Cluster expansion of a lattice gas on the square lattice: how to share the energy among clusters

The infinite square lattice consists of the integer points (x, y), with metric R² = x² + y². Each site has an occupation n = 0 or 1, and H = Σ V nᵢnⱼ + Σ W nᵢnⱼnₖ + Σ Y nᵢnⱼnₖnₗ − Σ μ nᵢ, counting each pair once, with couplings labelled by symmetry class. W acts on every image of the right triangle (0,0), (1,0), (0,1) (4 per site). Y acts on every image of the square (0,0), (1,0), (0,1), (1,1) (1 per site).

class | R² | example | pairs per site
1 | 1 | (0,0) to (1,0) | 2

Bound the ground-state energy per site, E₀, for (V₁, W, Y, μ) = (3, 1, 1, 11), (5, 1, 2, 29) and (6, −1, −1, 14).

With spatial averages θ = ⟨n⟩, P = ⟨nᵢnⱼ⟩, T = ⟨nᵢnⱼnₖ⟩ and U = ⟨nᵢnⱼnₖnₗ⟩, the energy per site is E = 2V₁P₁ + 4WT + YU − μθ. If a cluster's energy ε averages to E over its symmetry images, then E₀ ≥ min ε. Equal shares divide each coefficient by the number of such terms in the cluster. Optimized shares, from a linear program, move weight between terms that are congruent under the lattice's symmetries. Consistent marginals also allow differences of congruent products that are not in H, which average to zero too. Every bound is checked exactly on all states. The clusters need not be nested, and a site's letter also stands for its value.

sites | cluster | terms in θ, P₁, T, U | states up to symmetry
4 | a (0,0), b (1,0), c (0,1), d (1,1) | 4, 4, 4, 1 | 6
6 | a (0,0), b (1,0), c (2,0), d (0,1), e (1,1), f (2,1) | 6, 7, 8, 2 | 24
9 | a (0,0), b (1,0), c (2,0), d (0,1), e (1,1), f (2,1), g (0,2), k (1,2), l (2,2) | 9, 12, 16, 4 | 102
10 | a (−1,0), b (0,0), c (1,0), d (2,0), e (3,0), f (−1,1), g (0,1), k (1,1), l (2,1), m (3,1) | 10, 13, 16, 4 | 288
12 | a (0,−1), b (1,−1), c (−1,0), d (0,0), e (1,0), f (2,0), g (−1,1), k (0,1), l (1,1), m (2,1), o (0,2), p (1,2) | 12, 16, 24, 5 | 570

The 4-site cluster can be checked by hand. The table below lists its states up to symmetry, with their sums of the terms in θ, P₁, T, U, and their energies.
For (3, 1, 1, 11), equal shares for (θ, P₁, T, U) are (−11/4, 3/2, 1, 1), which gives ε₁ ≥ −11/2.
For (5, 1, 2, 29), equal shares are (−29/4, 5/2, 1, 2), which gives ε₂ ≥ −63/4.
For (6, −1, −1, 14), equal shares are (−7/2, 3, −1, −1), which gives ε₃ ≥ −7.

abcd | sums of its terms | 4ε₁ | 4ε₂ | 2ε₃
0000 | 0, 0, 0, 0 | 0 | 0 | 0
0001 | 1, 0, 0, 0 | −11 | −29 | −7
0011 | 2, 1, 0, 0 | −16 | −48 | −8
0110 | 2, 0, 0, 0 | −22 | −58 | −14
0111 | 3, 2, 1, 0 | −17 | −63 | −11
1111 | 4, 4, 4, 1 | 0 | −52 | −14

For (3, 1, 1, 11), take particles only where x + y ≡ 0 mod 2 (2-site √2×√2 cell). Its moments (θ, P₁, T, U) are (1/2, 0, 0, 0), so E₀ ≤ −11/2. The table gives a lowest state of each cluster under equal shares, and its lower bounds. Gaps, in brackets, are relative to the ordering energy (a uniformly random configuration’s energy minus this one’s), −55/16 + 11/2 = 33/16. Consistent marginals gain nothing over optimized shares on these clusters. An entry “same” repeats the bound to its left.

sites | lowest state | equal | optimized
4 | 0110 | −11/2 | same
6 | 101101 | −118/21 (5.8%) | −11/2
9 | 101010101 | −55/9 (30%) | −11/2
10 | 0101010101 | −11/2 | same
12 | 111001100111 | −35/6 (16%) | −11/2

So E₀ = −11/2. On 6 sites equal shares pick 101101, which, averaged over the cluster's symmetries, gives ⟨ad⟩ = 1 but ⟨ab⟩ = 0, although these are congruent.

For (5, 1, 2, 29), take vacancies only at (0,0), with periods (2,0), (0,2) (4-site 2×2 cell). Its moments are (3/4, 1/2, 1/4, 0), so E₀ ≤ −63/4. Gaps, in brackets, are relative to the ordering energy, −91/8 + 63/4 = 35/8. Consistent marginals gain nothing over optimized shares on these clusters.

sites | lowest state | equal | optimized
4 | 0111 | −63/4 | same
6 | 101111 | −733/42 (39%) | −63/4
9 | 111101111 | −163/9 (54%) | −63/4
10 | 1010111111 | −1093/65 (24%) | −63/4
12 | 111011110111 | −109/6 (55%) | −63/4

So E₀ = −63/4. On 6 sites equal shares pick 101111, which gives ⟨abe⟩ = 0 but ⟨abd⟩ = 1/2.

For (6, −1, −1, 14), take the full lattice. Its moments are (1, 1, 1, 1), so E₀ ≤ −7. Gaps, in brackets, are relative to the ordering energy, −73/16 + 7 = 39/16. Consistent marginals gain nothing over optimized shares on these clusters.

sites | lowest state | equal | optimized
4 | 0110 | −7 | same
6 | 010101 | −7 | same
9 | 101010101 | −70/9 (32%) | −7
10 | 0101010101 | −7 | same
12 | 010101101010 | −7 | same

So E₀ = −7. On 9 sites equal shares pick 101010101, which gives ⟨b⟩ = 0 but ⟨a⟩ = 1.

The linear programs for the two largest clusters took 0.1 s on 10 sites and 0.2 s on 12 sites.